5 + 4 unequal charges on the sphere S³ with the logarithmic repulsion −ln r

9 classical particles lie on the unit sphere in ℝ⁴: 5 of kind A with charge q = 1 and 4 of kind B with charge q = 3. A pair at chord distance r has the energy qq′ times −ln r. Enclose the lowest total energy E₀.

Bounds are rounded outwards (lower ones down, upper ones up). Unless stated otherwise, gaps come from the printed bounds, and shares of the gap are rounded so that they add up.

With t = x·y = 1 − r²/2, two unit charges have f(t) = −½ ln(2 − 2t). The zonal polynomials of S³ are P₁ = t, P₂ = (4t² − 1)/3, P₃ = 2t³ − t, P₄ = (16t⁴ − 12t² + 1)/5, … By the addition theorem, Σ_ij z_i z_j P_k(t_ij) ≥ 0 for any weights z.

First take z = q. Then any h = Σ c_k P_k ≤ f with c₁, c₂, … ≥ 0 gives E₀ ≥ [289c₀ − 41h(1)]/2, as Σq = 17 and Σq² = 41. That is the Delsarte–Yudin problem for M = 289/41 ≈ 7.049 equal particles. If their low multipoles vanished, a particle's partners would have Σ t^j = M⟨t^j⟩ − 1, with the uniform average ⟨t^j⟩, that is −1, 0.7622, −1, … The best h of degree m touches f at the nodes t of their Gauss or Radau rule, with weights w, and proves 20.5 Σ w f. The table uses the unrounded t and w.
m | t (w) | f(t) | lower bound
1 | −0.165 (6.05) | −0.4231 | −52.47
2 | −1 (0.75), −0.047 (5.3) | −0.6931, −0.3696 | −50.807

A single h touches f at the same t for all pairs, whatever their charges. Instead give pairs of the kinds a and b their own h_ab = c_ab + Σ G_k[a, b] P_k ≤ f. If the matrices G_k are positive semidefinite, each multipole term T_k = ½ Σ_ij q_i q_j G_k[a_i, a_j] P_k(t_ij) is nonnegative, and E is a constant plus Σ_pairs qq′(f − h_ab) + Σ T_k. A certificate of degree 3, checked in interval arithmetic, is
h_AA = −0.2758 + 0.5926 P₁ + 0.2319 P₂ + 0.0904 P₃
h_AB = −0.29695 + 0.526 P₁ + 0.1495 P₂ + 0.0197 P₃
h_BB = −0.31835 + 0.4669 P₁ + 0.0964 P₂ + 0.0043 P₃
The G_k pass an exact positivity test, with determinants 8.9×10⁻⁶, 4.9×10⁻⁶, 6.3×10⁻⁷. The constant is qq′c_ab for each pair, less ½q² Σ_k G_k[a, a] for each particle:
E₀ ≥ 10 × (−0.2758) + 60 × (−0.29695) + 54 × (−0.31835) − 2.5 × 0.9149 − 18 × 0.5676 = −50.26995.

Semidefinite programs give the best certificates. The middle columns are the dual optimum's nearest shell with at least 0.05 partners, as t (partners), and are uncertified.
degree | A around A | A around B | B around B | lower bound | seconds
1 | 0.031 (4) | −0.107 (5) | −0.265 (3) | −52.23 | 0.07
2 | 0.295 (3.38) | 0.048 (4.16) | −0.254 (3) | −50.412 | 0.1
3 | 0.408 (2.7) | 0.051 (4.13) | −0.25 (3) | −50.263 | 0.2
4 | 0.39 (2.47) | 0.07 (4.16) | −0.241 (2.87) | −50.2105 | 0.2
7 | 0.39 (2.47) | 0.07 (4.16) | −0.241 (2.87) | −50.2105 | 0.3
14 | 0.39 (2.47) | 0.07 (4.16) | −0.241 (2.87) | −50.2105 | 0.5

The best of 800 numerical descents has its nearest pairs in these ranges (up to four in a row).
pairs | t (partners) | energy of all such pairs
A around A | 0.34 (2.4), −0.71 (1.6) | −3.27748
A around B | 0.18 (1), 0.1 (3), −0.82 (1) | −21.22365
B around B | −0.29 (3) | −25.63021
So −50.2105 ≤ E₀ ≤ −50.1313. Relative to the correlation energy (the 19.13 saved over random positions), the gap is 3.5% with a single h of degree 2, and with matrices 11% at degree 1, 1.5% at 2, 0.69% at 3, 0.41% at 4, 0.41% at 7 and 0.41% at 14.

From unrounded values, the last gap comes from T₃ (33%), f − h on AB pairs (24%), T₄ (21%), T₂ (11%) and other terms, each no larger (11% in all). In the degree-14 certificate, the top eigenvectors of G₁, G₂, …, times the charges, weight a B 2.64, 1.81, 0.53, −0.84 times as much as an A, against the charge ratio 3.